Exactly solvable pieces for the spin-1 Heisenberg model on the J₁–J₂–J₃ honeycomb lattice, J = (1, 1/3, 1/4)

Spins 1 sit on the infinite J₁–J₂–J₃ honeycomb lattice. Its 2D cell has two sites (A1, A2), and A2(−1,0) is A2 shifted by (−1,0) cells. Each cell's twelve bonds form three symmetry classes:
class 1, J₁ = 1: A1–A2, A1–A2(−1,0), A1–A2(0,−1) (first neighbours, making a connected net)
class 2, J₂ = 1/3: A1–A1(1,0), A1–A1(0,1), A1–A1(1,−1), A2–A2(1,0), A2–A2(0,1), A2–A2(1,−1) (second neighbours, making separate nets)
class 3, J₃ = 1/4: A1–A2(1,−1), A1–A2(−1,1), A1–A2(−1,−1) (third neighbours, making separate nets)
H = Σ J Sᵢ·Sⱼ counts each bond once, with ħ = 1. Bound the ground-state energy per site, e.

Decimal bounds are rounded outwards (lower ones down, upper ones up). Gaps and percentages come from the printed numbers.

Let cₖ be the mean of ⟨S·S⟩ over class k. The classes have 3/2, 3 and 3/2 bonds per site, so e = (3/2)c₁ + c₂ + (3/8)c₃. An operator inequality on a small piece, averaged over its symmetry copies, constrains c₁, c₂ and c₃ in any state. Minimizing e under such constraints gives a lower bound. A piece's sites are numbered as listed, and a sum of spins shares its letter with its quantum number.

Single bonds allow −2 ≤ c₁, c₂, c₃ ≤ 1, so e ≥ −23/4, with the optimum c = (−2, −2, −2).

Stars.
(a) On the four-arm star {A1, A2, A1(1,0), A2(−1,0), A2(0,−1)}, K = S₂+S₃+S₄+S₅ and T = S₁+K give S₁·K = (1/2)T(T+1) − (1/2)K(K+1) − 1, with minimum −5 at (K, T) = (4, 3) (next −4 at (3, 2), then −3 at (2, 1)). Its bonds 1–2, 1–4, 1–5 (class 1) and 1–3 (class 2) give 3c₁ + c₂ ≥ −5, which the last optimum's −8 violates.
(b) On the six-arm star {A1, A2, A2(−1,0), A2(0,−1), A2(1,−1), A2(−1,1), A2(−1,−1)}, K = S₂+…+S₇ and T = S₁+K give S₁·K = (1/2)T(T+1) − (1/2)K(K+1) − 1, with minimum −7 at (K, T) = (6, 5) (next −6 at (5, 4), then −5 at (4, 3)). Its bonds 1–2, 1–3, 1–4 (class 1) and 1–5, 1–6, 1–7 (class 3) give 3c₁ + 3c₃ ≥ −7, which the last optimum's −12 violates.
(c) On the nine-arm star {A1, A2, A1(1,0), A1(−1,0), A1(0,1), A1(0,−1), A2(−1,0), A2(0,−1), A1(1,−1), A1(−1,1)}, K = S₂+…+S₁₀ and T = S₁+K give S₁·K = (1/2)T(T+1) − (1/2)K(K+1) − 1, with minimum −10 at (K, T) = (9, 8) (next −9 at (8, 7), then −8 at (7, 6)). Its bonds 1–2, 1–7, 1–8 (class 1) and 1–3, 1–4, 1–5, 1–6, 1–9, 1–10 (class 2) give 3c₁ + 6c₂ ≥ −10, which the last optimum's −18 violates.
By (a), (b) and (c), e = (1/4)(3c₁ + c₂) + (1/8)(3c₁ + 3c₃) + (1/8)(3c₁ + 6c₂) ≥ −5/4 − 7/8 − 5/4 = −27/8, now at c = (−4/3, −1, −1).

Simplices.
(d) On the tetrahedron {A1, A2, A1(1,0), A1(0,1)}, T = S₁+S₂+S₃+S₄ gives S₁·S₂ + S₁·S₃ + S₁·S₄ + S₂·S₃ + S₂·S₄ + S₃·S₄ = (1/2)T(T+1) − 4, with minimum −4 at T = 0 (next −3 at 1, then −1 at 2). Its bonds 1–2, 2–3, 2–4 (class 1) and 1–3, 1–4, 3–4 (class 2) give 3c₁ + 3c₂ ≥ −4, which the last optimum's −7 violates.
(e) On the 6-site simplex {A1, A2, A1(1,0), A2(0,−1), A1(1,−1), A2(1,−1)}, T = S₁+…+S₆ gives (the sum of all pairs' products among S₁, S₂, S₃, S₄, S₅, S₆) = (1/2)T(T+1) − 6, with minimum −6 at T = 0 (next −5 at 1, then −3 at 2). Its six class-1, six class-2 and three class-3 bonds give 6c₁ + 6c₂ + 3c₃ ≥ −6, which the last optimum's −17 violates.
The new optimum also rests on a piece of an earlier kind.
(f) On the three-arm star {A1, A2, A2(−1,0), A2(0,−1)}, K = S₂+S₃+S₄ and T = S₁+K give S₁·K = (1/2)T(T+1) − (1/2)K(K+1) − 1, with minimum −4 at (K, T) = (3, 2) (next −3 at (2, 1), then −2 at (1, 0)). Its three bonds of class 1 give 3c₁ ≥ −4, which the last optimum's −4 just meets.
By (f), (d) and (e), e = (1/6)(3c₁) + (1/12)(3c₁ + 3c₂) + (1/8)(6c₁ + 6c₂ + 3c₃) ≥ −2/3 − 1/3 − 3/4 = −7/4, now at c = (−4/3, 0, 2/3).

Complete multipartite pieces gain nothing, as c = (−4/3, 0, 2/3) still satisfies all 23 inequalities kept for these pieces, which aren't listed here.

Pieces with weighted inner bonds.
(g) On the tetrahedron {A1, A2, A2(−1,0), A2(0,−1)}, K = S₂+S₃+S₄ and T = S₁+K give 3S₁·K + S₂·S₃ + S₂·S₄ + S₃·S₄ = (3/2)T(T+1) − K(K+1) − 6, with minimum −9 at (K, T) = (2, 1) and (3, 2) (next −8 at (1, 0), then −5 at (1, 1)). Its bonds 1–2, 1–3, 1–4 (class 1) and 2–3, 2–4, 3–4 (class 2), counted with their weights, give 9c₁ + 3c₂ ≥ −9, which the last optimum's −12 violates.
By (e) and (g), e = (1/8)(6c₁ + 6c₂ + 3c₃) + (1/12)(9c₁ + 3c₂) ≥ −3/4 − 3/4 = −3/2, now at c = (−1, 0, 0).

Trial states give upper bounds.
Put A2 down and A1 up in every cell. Then 3 of 3, 0 of 6 and 3 of 3 bonds are antiparallel, so c = (−1, 1, −1) and e ≤ −7/8 = −0.875.
On each antiparallel bond of class 1, with i up and j down, now apply exp(−2iθ SˣᵢSʸⱼ), and write s = sin θ, u = cos θ. These gates commute, and a partner of spin S shortens a site's mean spin by u^(2S). Summing 2S over a site's partners gives m = 6. With g = uᵐ⁻¹, a gated bond's ⟨S·S⟩ is multiplied by gᵢgⱼ + s(gᵢ + gⱼ), and any other's by u^(2S) for each partner that its ends don't share:
  c₁ = −u¹⁰ − 2su⁵
  c₂ = u⁸
  c₃ = −u¹²
At s = 0.22, c ≈ (−1.1690, 0.8200, −0.7426) and e ≤ −1.2119.
Or isolate the bond {A1, A2}, repeated in every cell. Rotation-averaged ground states make all other bonds vanish. So e ≤ (−2)/2 = −1.

Each row keeps the pieces above it, except in the last column. Gaps run from the exact fractions above to the −1.2119 of the gated state, relative to its magnitude.
pieces added | inequalities kept for these pieces (the strongest for each left side) | e ≥ | gap | e ≥ from these and single bonds
single bonds | 6 | −5.7500 | 374% | −5.7500
stars | 22 | −3.3750 | 178% | −3.3750
simplices | 7 | −1.7500 | 44% | −2.0000
complete multipartite pieces | 23 | −1.7500 | 44% | −2.3750
pieces with weighted inner bonds | 1186 | −1.5000 | 24% | −1.5000
The last column also rests on:
  2c₁ + c₂ ≥ −3, from equal weights on the triangle {A1, A2, A1(1,0)}
  6c₁ + 4c₂ + 3c₃ ≥ −8, from equal weights on the complete multipartite graph of 1 + 1 + 2 + 2 sites {A2, A1(1,−1), A1, A1(1,0), A2(0,−1), A2(1,−1)}
  14c₁ + 14c₂ + 7c₃ ≥ −14, from weights 3 (3–4, 3–5, 3–6, 4–5, 4–6, 5–6), 2 (1–3, 1–4, 1–5, 1–6, 2–3, 2–4, 2–5, 2–6) and 1 (1–2) on the 6-site simplex {A1, A2, A1(1,0), A2(0,−1), A1(1,−1), A2(1,−1)}
  for simplices, e = (1/4)c₁ + (1/4)(2c₁ + c₂) + (1/8)(6c₁ + 6c₂ + 3c₃) ≥ −1/2 − 3/4 − 3/4 = −2
  for complete multipartite pieces, e = (3/8)(−c₃) + (1/4)(6c₁ + 4c₂ + 3c₃) ≥ −3/8 − 2 = −19/8
  for pieces with weighted inner bonds, e = (1/12)(9c₁ + 3c₂) + (3/56)(14c₁ + 14c₂ + 7c₃) ≥ −3/4 − 3/4 = −3/2
Of the inequalities kept in all rows together, 1228 aren't printed above, as no bound in the table needs them.

So −1.5000 ≤ e ≤ −1.2119. The gated state leaves slack 1.6782 in (e) and 0.9390 in (g). Multiplied by 1/8 and 1/12, that is 73% and 27% of the gap of 0.2881. With e ≤ −1.2119, single bonds and the lettered inequalities force −1.334 ≤ c₁ ≤ −0.257; c₂ ≥ −1.077; c₃ ≥ −1.528.

Varying J₂ alone also uses:
  12c₁ + 5c₂ + 4c₃ ≥ −15, from weights 4 (1–2, 1–3, 1–4, 1–5) and 1 (2–3, 2–4, 2–5, 3–4, 3–5) on the triangular bipyramid {A1, A2, A2(0,−1), A2(−1,0), A2(1,−1)}
  16c₁ + 18c₂ ≥ −20, from weights 4 (1–2) and 3 (1–3, 1–4, 1–5, 1–6, 2–3, 2–4, 2–5, 2–6, 3–4, 5–6) on the 6-site piece {A1, A2, A1(1,0), A1(0,1), A2(−1,0), A2(0,−1)}
  26c₁ + 18c₂ + 2c₃ ≥ −26, from weights 10 (1–2), 4 (1–3, 1–4, 1–5, 1–6, 2–3, 2–4, 2–5, 2–6) and 1 (3–5, 3–6, 4–5, 4–6) on the 6-site piece {A1, A2, A1(1,0), A2(−1,0), A1(0,1), A2(0,−1)}
  15c₂ ≥ −11, from weights 2 (1–2, 1–3, 1–4, 1–5, 1–6, 1–7) and 1 (2–3, 4–5, 6–7) on the three-triangle windmill {A1, A1(1,0), A1(0,1), A1(−1,0), A1(−1,1), A1(0,−1), A1(1,−1)}
  25c₁ + 26c₂ + 9c₃ ≥ −26, from weights 4 (1–2, 1–3, 2–3, 5–6, 5–7, 6–7) and 3 (1–4, 1–5, 1–6, 1–7, 2–4, 2–5, 2–6, 2–7, 3–4, 3–5, 3–6, 3–7) on the 7-site piece {A1, A2, A1(1,0), A1(0,1), A2(0,−1), A1(1,−1), A2(1,−1)}
The bound is then a broken line:
J₂ | optimal c | e ≥
0 to 19/96 | (−4/3, 1, −1) | −19/8 + 3J₂
19/96 to 1/3 | (−16/13, 9/13, −12/13) | −57/26 + (27/13)J₂
1/3 to 9/22 | (−1, 0, 0) | −3/2
9/22 to 333/736 | (−32/39, −11/39, 8/39) | −15/13 − (11/13)J₂
333/736 to 307/576 | (−269/388, −48/97, 181/388) | −2685/3104 − (144/97)J₂
307/576 to 2 | (−17/40, −11/15, 443/1080) | −1393/2880 − (11/5)J₂